Temple and Schur bounds for Ni₅ as a trigonal bipyramid without equatorial bonds

All 5 sites are Ni²⁺ (s = 1). H = Σ J Sᵢ·Sⱼ over 6 bonds (model values, cm⁻¹):
J = 10 on 1–4, 1–5, 2–5, 3–4, 3–5
J = 9 on 2–4
Bound E(S), the lowest energy of total spin S, and find the ground state's spin.

Bounds are rounded outwards (lower ones down, upper ones up), and the squared elements w and the terms of Schur's sum are rounded up. Errors and differences come from the printed numbers.

With S(…) summing spins, H is H₀ = 10 S(1,2,3)·S(4,5) plus V = −S₂·S₄. If S(1,3), S(1,2,3) and S(4,5) have spins a, b and c, H₀ has Kambe's levels ε = −5 b(b+1) − 5 c(c+1) + 5 S(S+1). Also −S₂·S₄ ≥ −1×1 = −1.

By Weyl, a sector's nth level is at least its nth ε − 1; ρ is this bound for n = 2. Its first Kambe state has ⟨H⟩ = η ≥ E, where each bond of V adds J × projection factors × the dot product of the groups it joins. V's squared elements w to other states follow from 6j symbols, and only nonzero ones are listed. Temple gives E ≥ η − Σw/(ρ − η) if η < ρ. The Schur complement gives E ≥ L if L < ρ and Σ w/(ε − 1 − L) ≤ η − L.

S = 1, 15 multiplets: (a, b, c) = (2, 3, 2) at ε = −80, (1, 2, 2) at −50, (2, 2, 2) at −50, (0, 1, 2) at −30, …
  η = −80 − 1×(1/3)×(1/2)×(−8) = −236/3, between −78.666667 and −78.666666, and ρ = −51.
  To (2, 2, 2) at −50: w < 0.15556
  To (2, 2, 1) at −30: w < 0.46667
  Temple: E ≥ −78.666667 − 0.62223/27.666666 ≥ −78.6892.
  Schur: L = −78.68208 works, as 0.15556/27.68208 + 0.46667/47.68208 ≤ 0.00562 + 0.009788 = 0.015408 ≤ 0.015413.

S = 2, 15 multiplets: (a, b, c) = (2, 3, 2) at ε = −60, (2, 3, 1) at −40, (1, 2, 2) at −30, (2, 2, 2) at −30, …
  η = −60 − 1×(1/3)×(1/2)×(−6) = −59, and ρ = −41.
  To (2, 3, 1) at −40: w < 0.2223
  To (2, 2, 2) at −30: w = 2/5 = 0.4
  To (2, 2, 1) at −10: w < 0.3112
  Temple: E ≥ −59 − 0.9335/18 ≥ −59.0519.
  Schur: L = −59.0331 works, as 0.2223/18.0331 + 0.4/28.0331 + 0.3112/48.0331 ≤ 0.01233 + 0.01427 + 0.00648 = 0.03308 ≤ 0.0331.

S = 0, 6 multiplets: (a, b, c) = (1, 2, 2) at ε = −60, (2, 2, 2) at −60, (0, 1, 1) at −20, (1, 1, 1) at −20, …
  η = −60 − 1×(1/2)×(1/2)×(−6) = −58.5. The lowest ε is degenerate, so Weyl's E ≥ −61 stands.

Diagonalization certifies −78.6816117 ≤ E(1) ≤ −78.6816116. Errors from that upper end, relative to η − E ≈ −78.666666 + 78.6816116 = 0.0149456, with Schur and Ritz keeping the lowest Kambe states exactly:
  Weyl: ≥ −81 (15512%)
  Temple: ≥ −78.6892 (51%)
  1 state: ≥ −78.68208 (3.1%), ≤ −78.666666 (100%)
  3 states: ≥ −78.68186 (1.7%), ≤ −78.6720 (64%)
  8 states: ≥ −78.6816118 (<0.01%), ≤ −78.6816053 (0.042%)
With the true second level, about −49.611, in place of ρ, Temple's formula would give −78.666666 − 0.62223/29.055666 ≈ −78.6881, an error of 43%.

For other spins Weyl gives E(3) ≥ −31 from (2, 3, 2), E(4) ≥ 9 from (2, 3, 2), E(5) ≥ 59 from (2, 3, 2). So S = 1 is lowest, by between −61 + 78.6816116 = 17.6816116 and −59 + 78.6816117 = 19.6816117 cm⁻¹.